Proving Temple's hypothesis for ¹A′, ³A′ and ³A″ in BeLiH⁶⁺ (isosceles triangle with apex angle 120°, R = 1 bohr)

Two electrons move in the continuum around fixed nuclei: Be and H are each a distance R from Li, at an angle of 120°, where R = 1. In atomic units Ĥ = h₁ + h₂ + 1/r₁₂, with h = −∇²/2 − 4/r_Be − 3/r_Li − 1/r_H. Energies omit the nuclear repulsion, 3/1 + 12/1 + 4/1.732 ≈ 17.309. The point group is Cs, with Be at (0.57, 0, 0), Li at (−0.41, −0.19, 0) and H at (−1.06, 0.57, 0). In each of the sectors ¹A′ (totally symmetric), ³A′ and ³A″ (transforming like z), the levels are E₀ ≤ E₁ ≤ …, with each multiplet counted once. How much repulsion must a bound on E₁ keep for Temple's inequality to bound E₀?

Bounds are rounded outwards (lower ones and ρ down, upper ones up). Gaps and widths come from the printed numbers, and the gaps are rounded up.

For a normalized ψ of K symmetrized correlated Gaussians, λ = ⟨Ĥ⟩ is an upper bound and r = (Ĥ − λ)ψ is the residual. If λ < ρ ≤ E₁, then (Ĥ − E₀)(Ĥ − ρ) ≥ 0, which gives Temple's E₀ ≥ λ − ‖r‖²/(ρ − λ). Even with half its kinetic energy, h is certified to stay above −22. So with T the electrons' kinetic energy and any s > 0, Ĥ + c ≥ (T + s)/2 for c = 44 + s/2. Dividing the product by Ĥ + c discounts the residual's short wavelengths, and gives the weighted bound E₀ ≥ λ − μ(ρ + c)/(ρ − λ) for a certified μ ≥ 2⟨r|(T + s)⁻¹|r⟩. Both norms are rounded up far enough to cover the rounding of λ.

The states of h below −2.56 are counted by the eigenvalues above 1 of its Birman–Schwinger kernel. Expanding that in 1518 Sturmians, with a bound on the rest, shows that eigenvalue number 14 is at most 0.957, so there are only 13: 9×a′ + 4×a″. Gaussian orbitals |i⟩ approximate those, and 5×a′ + 2×a″ more, marked °, allow for correlation. Bounds on their residuals prove h ≥ Σ eᵢ|i⟩⟨i| − 2.56(1 − P), where P projects on all 20. These are the main ones used below, with their radius about the centre of charge, their mean inverse distance from each kind of centre (which shows where they sit) and their e:

orbital | √⟨r²⟩ | ⟨1/r_Be⟩ | ⟨1/r_Li⟩ | ⟨1/r_H⟩ | e
1a′ | 0.661 | 3.70 | 1.24 | 0.63 | −11.783
2a′ | 0.698 | 1.46 | 2.97 | 0.97 | −9.000
3a′ | 1.07 | 1.04 | 1.10 | 0.98 | −5.357
1a″ | 1.06 | 1.13 | 1.05 | 0.67 | −5.193
4a′ | 1.4 | 0.93 | 0.96 | 0.95 | −4.463
5a′ | 1.3 | 1.14 | 0.93 | 0.81 | −4.149
6a′ | 1.4 | 1.01 | 0.98 | 0.81 | −3.851
2a″ | 1.5 | 0.85 | 0.85 | 0.70 | −3.482
7a′ | 1.6 | 0.79 | 0.88 | 0.60 | −3.477
3a″ | 1.7 | 0.67 | 0.69 | 0.59 | −3.008
9a′ | 2.2 | 0.59 | 0.61 | 0.53 | −2.726
4a″ | 2.2 | 0.60 | 0.59 | 0.45 | −2.671
11a′° | 1.2 | 2.52 | 1.97 | 0.72 | −1.823
5a″° | 1.3 | 1.44 | 1.24 | 0.67 | −1.347
13a′° | 1.4 | 1.93 | 1.43 | 0.68 | −1.267
14a′° | 1.6 | 1.25 | 1.30 | 0.73 | −0.782

Without repulsion a configuration has its bare energy, the sum of its e. A state with an electron outside P is only known to lie above −11.783 − 2.56 = −14.343, a ceiling on every bound from these orbitals. Bazley's projection restores part of the repulsion: by Cauchy–Schwarz, 1/r₁₂ is at least the operator that is (Q r₁₂ Q)⁻¹ on a set Q of configurations and 0 elsewhere, so that replacement lowers every level. A bound is set either by an eigenvalue of the matrix inside Q or by something left outside. Q starts from the lowest two configurations. Each later step adds the lowest one outside if that holds the bound down, and otherwise the one that gains most at that step. The first few give a certificate: with their bare energies D on a diagonal and a rounded matrix M ≥ Q r₁₂ Q, completing squares in D + M⁻¹ − x leaves as many negative ones as there are eigenvalues below x. That is done with the exact M⁻¹ and shown rounded, without terms under 0.0005, and rounding M and x can leave it a little below the table's row for the same configurations. The conclusions use each table's last row, and not these short certificates. Each table also shows how far below λ the two bounds on E₀ fall with that ρ, rounded up.

¹A′ has 14·15/2 (a′⊗a′) + 6·7/2 (a″⊗a″) = 126 configurations. With K = 256 (50 s), λ = −21.508689, ‖r‖² = 1.08, s = 10, c = 49 and μ = 9.75×10⁻⁶.

added to Q | its bare energy | ρ set by | ρ | ρ − λ | Temple gap | weighted gap
nothing |  | 1a′ 2a′ | −20.783 | 0.725689 | 1.49 | 0.000380
(1a′)² | −11.783 − 11.783 = −23.566 | 1a′ 2a′ | −20.783 | 0.725689 | 1.49 | 0.000380
1a′ 2a′ | −11.783 − 9.000 = −20.783 | Q's matrix | −19.549 | 1.959689 | 0.552 | 0.000147
1a′ 5a′ | −11.783 − 4.149 = −15.932 | Q's matrix | −19.518 | 1.990689 | 0.543 | 0.000145
1a′ 11a′° | −11.783 − 1.823 = −13.606 | Q's matrix | −19.493 | 2.015689 | 0.536 | 0.000143
1a′ 13a′° | −11.783 − 1.267 = −13.050 | Q's matrix | −19.476 | 2.032689 | 0.532 | 0.000142
1a′ 7a′ | −11.783 − 3.477 = −15.260 | Q's matrix | −19.459 | 2.049689 | 0.527 | 0.000141
all 126 |  | Q's matrix | −19.344 | 2.164689 | 0.499 | 0.000134

Dropping the repulsion already gives ρ > λ. For the first three, with x = −19.519:

rows of M | rows of M⁻¹, to four decimals | diagonal of D + M⁻¹ − x
0.612  −0.175  −0.091 | 1.7625  0.3689  0.1551 | −2.2845
−0.175  0.895  −0.140 | 0.3689  1.2127  0.1488 | −0.0513
−0.091  −0.140  1.367 | 0.1551  0.1488  0.7571 | 4.3441

The quadratic form is about 4.344(v₃ + 0.036v₁ + 0.034v₂)² − 2.290(v₁ − 0.159v₂)² + 0.0013v₂². Outside Q nothing is below (2a′)² at −18.000, so E₁ ≥ −19.519, against the table's −19.518.

³A′ has 14·13/2 (a′⊗a′) + 6·5/2 (a″⊗a″) = 106 configurations. With K = 256 (43 s), λ = −19.780138, ‖r‖² = 1.01, s = 10, c = 49 and μ = 1.12×10⁻⁵.

added to Q | its bare energy | ρ set by | ρ | ρ − λ | Temple gap | weighted gap
nothing |  | 1a′ 3a′ | −17.140 | 2.640138 | 0.383 | 0.000136
1a′ 2a′ | −11.783 − 9.000 = −20.783 | 1a′ 3a′ | −17.140 | 2.640138 | 0.383 | 0.000136
1a′ 3a′ | −11.783 − 5.357 = −17.140 | Q's matrix | −16.328 | 3.452138 | 0.293 | 0.000106
1a′ 9a′ | −11.783 − 2.726 = −14.509 | Q's matrix | −16.311 | 3.469138 | 0.292 | 0.000106
1a′ 14a′° | −11.783 − 0.782 = −12.565 | Q's matrix | −16.299 | 3.481138 | 0.291 | 0.000106
3a′ 4a′ | −5.357 − 4.463 = −9.820 | Q's matrix | −16.293 | 3.487138 | 0.290 | 0.000106
1a′ 6a′ | −11.783 − 3.851 = −15.634 | Q's matrix | −16.287 | 3.493138 | 0.290 | 0.000105
all 106 |  | Q's matrix | −16.251 | 3.529138 | 0.287 | 0.000104

Dropping the repulsion already gives ρ > λ. For the first three, with x = −16.312:

rows of M | rows of M⁻¹, to four decimals | diagonal of D + M⁻¹ − x
1.106  −0.039  −0.011 | 0.9053  0.0304  0.0083 | −3.5657
−0.039  1.233  −0.256 | 0.0304  0.8327  0.0996 | 0.0047
−0.011  −0.256  2.143 | 0.0083  0.0996  0.4786 | 2.2816

The quadratic form is about −3.566(v₁ − 0.009v₂ − 0.002v₃)² + 2.282(v₃ + 0.044v₂)² + 0.0006v₂². Outside Q nothing is below 1a′ 4a′ at −16.246, so E₁ ≥ −16.312, against the table's −16.311.

³A″ has 14·6 (a′⊗a″) = 84 configurations. With K = 256 (82 s), λ = −16.00177, ‖r‖² = 1.08, s = 10, c = 49 and μ = 5.25×10⁻⁵.

added to Q | its bare energy | ρ set by | ρ | ρ − λ | Temple gap | weighted gap
nothing |  | 1a′ 2a″ | −15.265 | 0.73677 | 1.47 | 0.00241
1a′ 1a″ | −11.783 − 5.193 = −16.976 | 1a′ 2a″ | −15.265 | 0.73677 | 1.47 | 0.00241
1a′ 2a″ | −11.783 − 3.482 = −15.265 | 1a′ 3a″ | −14.791 | 1.21077 | 0.892 | 0.00149
1a′ 3a″ | −11.783 − 3.008 = −14.791 | Q's matrix | −14.595 | 1.40677 | 0.768 | 0.00129
1a′ 5a″° | −11.783 − 1.347 = −13.130 | Q's matrix | −14.552 | 1.44977 | 0.745 | 0.00125
1a″ 5a′ | −5.193 − 4.149 = −9.342 | Q's matrix | −14.551 | 1.45077 | 0.745 | 0.00125
4a′ 2a″ | −4.463 − 3.482 = −7.945 | Q's matrix | −14.549 | 1.45277 | 0.744 | 0.00125
all 84 |  | Q's matrix | −14.539 | 1.46277 | 0.739 | 0.00124

Dropping the repulsion already gives ρ > λ. For the first three, with x = −14.596:

rows of M | rows of M⁻¹, to four decimals | diagonal of D + M⁻¹ − x
1.163  −0.167  0.026 | 0.8738  0.0952  −0.0112 | −1.5062
−0.167  1.529  −0.037 | 0.0952  0.6647  0.0129 | −0.0043
0.026  −0.037  1.718 | −0.0112  0.0129  0.5825 | 0.3875

The quadratic form is about −1.506(v₁ − 0.063v₂ + 0.007v₃)² + 0.388(v₃ + 0.031v₂)² + 0.0014v₂². Outside Q nothing is below 1a′ 4a″ at −14.454, so E₁ ≥ −14.596, against the table's −14.595.

Below, E₀ is enclosed by λ and the smallest gap. Separate Ritz calculations bound E₁ from above. The width of E₀'s enclosure is given relative to the ionization energy (the ion's ground energy, from a separate trial function, less this level's upper bound: −11.779 + 21.508 = 9.729 for ¹A′, −11.779 + 19.780 = 8.001 for ³A′, −11.779 + 16.001 = 4.222 for ³A″).

sector | leading configurations of E₀ → E₁ (uncertified) | E₀ | width | E₁ | E₁ − E₀
¹A′ | (1a′)² (93%) → 1a′ 2a′ (92%) | [−21.508823, −21.508689] | 0.0014% | [−19.344, −19.180] | [2.164, 2.329]
³A′ | 1a′ 2a′ (over 99%) → 1a′ 3a′ (97%) | [−19.780242, −19.780138] | 0.0013% | [−16.251, −16.224] | [3.529, 3.557]
³A″ | 1a′ 1a″ (98%) → 1a′ 2a″ (98%) | [−16.00301, −16.00177] | 0.029% | [−14.539, −14.479] | [1.462, 1.525]

The second Ritz value of ψ's Gaussians, −16.020 in ³A′, is above E₁ and would be a false ρ. The lowest triplet is ³A′, as the same methods give ³A″ ≥ −16.00301.